The 1sσ level of NLi⁹⁺ at R = 0.2 bohr

An electron in ℝ³ has H = −½Δ − 7/r_A − 3/r_B in atomic units, with A and B fixed 0.2 apart. In ξ = (r_A+r_B)/0.2 and η = (r_B−r_A)/0.2, 1sσ has axial angular momentum m = 0, no node in ξ and no node in η. We enclose the 1sσ eigenvalue E.

Bounds are rounded outwards (lower ones down, upper ones up). Gaps and percentages come from the printed numbers, unless stated otherwise.

At R = 0 the level is the 1s state of charge 10, at −50. At large R, 1sσ becomes A's n = 1 parabolic state with n₁ = 0, n₂ = 0, at −49/2.

With E = −50p², 2r_Ar_B(H−E) splits into
X = −∂(ξ²−1)∂ + p²(ξ²−1) − 2ξ on ξ > 1 and Y = −∂(1−η²)∂ + p²(1−η²) − 0.8η on |η| < 1.
Let α be X's lowest eigenvalue, and β Y's lowest. Both grow with p, and they cancel at the p of 1sσ. So any p and λ with α ≥ λ ≥ −β prove E ≥ −50p², and the reverse inequalities prove the reverse.

For a lower bound take p = 0.88 and λ = −0.385, and put ν = 2/2p = 25/22 and x = 1.76(ξ−1). Expand in Laguerre functions, f = e^(−x/2) Σ cₖLₖ(x). X is the diagonal 3.52(k+1/2) − ν(ν−1) − 2, plus D†D with D = x d/dx + x/2 − 3/22. D†D is a sum of squares that link neighbouring k. Dropping the squares that reach k ≥ 2 can only lower X + 0.385. It leaves a diagonal tail ≥ 7.03 and this form, exact in the proof and rounded here:
−0.009959c₀² + 3.510c₁² + (0.1364c₀ + c₁)².
Gaussian elimination, here and below on the exact form, gives the pivots 0.00864 (c₀), 2.36 (c₁). Each negative one counts an eigenvalue under λ, and with no negative pivot, α ≥ −0.385.

On series Σ (2l+1)uₗPₗ(η) of Legendre polynomials, Y − 0.385 has the form Σ [(2l+1)(l²+l−1.185)uₗ² + 0.8(l+1)(uₗ−uₗ₊₁)² + 0.7744(l+1)(l+2)(uₗ−uₗ₊₂)²/(2l+3)]. Dropping the squares that reach l ≥ 4 leaves a tail ≥ 18.815 and this symmetric 4×4 band matrix:
l | diagonal | to l+1 | to l+2 | pivot
0 | 0.1313 | −0.8 | −0.5163 | 0.131
1 | 5.774 | −1.6 | −0.9293 | 0.899
2 | 28.59 | −2.4 | – | 1.49
3 | 79.03 | – | – | 42.3
With no negative pivot, β ≥ 0.385 and E ≥ −50(0.88)² ≥ −38.72.

For an upper bound keep every square, but set the coefficients with k ≥ 2 or l ≥ 4 to zero, which can only raise α and β. At p = 0.875, λ = −0.39 and ν = 8/7, X + 0.39 gives
−0.02327c₀² + 3.477c₁² + (0.1429c₀ + c₁)² + (−0.8571c₁)²,
which is about −0.0028 at (c₀, c₁) = (1, 0), so α < −0.39. Y − 0.39 gives Σ [(2l+1)(l²+l−1.19)uₗ² + 0.8(l+1)(uₗ−uₗ₊₁)² + 0.765625(l+1)(l+2)(uₗ−uₗ₊₂)²/(2l+3)], which is about −1.2 at (u₀, u₁, u₂, u₃) = (25, 4, 1, 0). So β < 0.39 and E < −38.28.

Keeping N Laguerre and L Legendre terms, and tuning p, gives these bounds on E. The spreads are the distances between the two bounds on α, and on β, at the true p.
N | L | α spread | β spread | lower | upper | gap/(−E) | time
0 | 0 | – | – | −85.8 | none | – | 4 ms
2 | 2 | 0.0006 | 0.5 | −54.7 | −38.2 | 43% | 6 ms
2 | 4 | 0.0006 | 0.0009 | −38.621 | −38.591 | 0.078% | 6 ms
3 | 6 | 5×10⁻⁵ | 1×10⁻⁷ | −38.59571 | −38.59473 | 0.0025% | 6 ms
4 | 6 | 6×10⁻⁶ | 1×10⁻⁷ | −38.59512 | −38.59498 | 0.00036% | 6 ms
5 | 6 | 1×10⁻⁶ | 1×10⁻⁷ | −38.595043 | −38.595020 | 6.0×10⁻⁵% | 6 ms
6 | 6 | 2×10⁻⁷ | 1×10⁻⁷ | −38.5950324 | −38.5950263 | 1.6×10⁻⁵% | 7 ms
8 | 8 | 1×10⁻⁸ | <10⁻¹¹ | −38.59502788 | −38.59502766 | 5.7×10⁻⁷% | 6 ms
The first row, with no squares, solves 2p + 1/p − 1/p² = 2.8. With long cuts but one whole group of squares omitted, the bound is −53.6 without 0.8(1−η) (39% too low), −53.6 without p²(1−η²) (39% too low) and −38.88 without D†D (0.74% too low).

Uncertified, the eigenfunctions of X and Y for 1sσ have ⟨ξ⟩ = 1.601, ⟨ξ²⟩ = 2.919, ⟨η⟩ = 0.288 and ⟨η²⟩ = 0.382. So ⟨1/r_A⟩ = 10(1.601 + 0.288)/(2.919 − 0.382) = 7.45, ⟨1/r_B⟩ = 10(1.601 − 0.288)/(2.919 − 0.382) = 5.18. Their unrounded values give ⟨−½Δ⟩ = 29.1 and, by the virial theorem, dE/dR = 48.

Changing the number of η nodes from 0, cuts that reach a gap of 0.01% before rounding give:
level | ξ, η nodes | p | N | L | E
1sσ | 0, 0 | 0.88 | 3 | 5 | [−38.596, −38.594]
2pσ | 0, 1 | 0.52 | 3 | 5 | [−13.742, −13.741]
3dσ | 0, 2 | 0.34 | 3 | 5 | [−5.6182, −5.6179]
4fσ | 0, 3 | 0.25 | 4 | 6 | [−3.1335, −3.1334]
5gσ | 0, 4 | 0.20 | 5 | 7 | [−2.0020, −2.0019]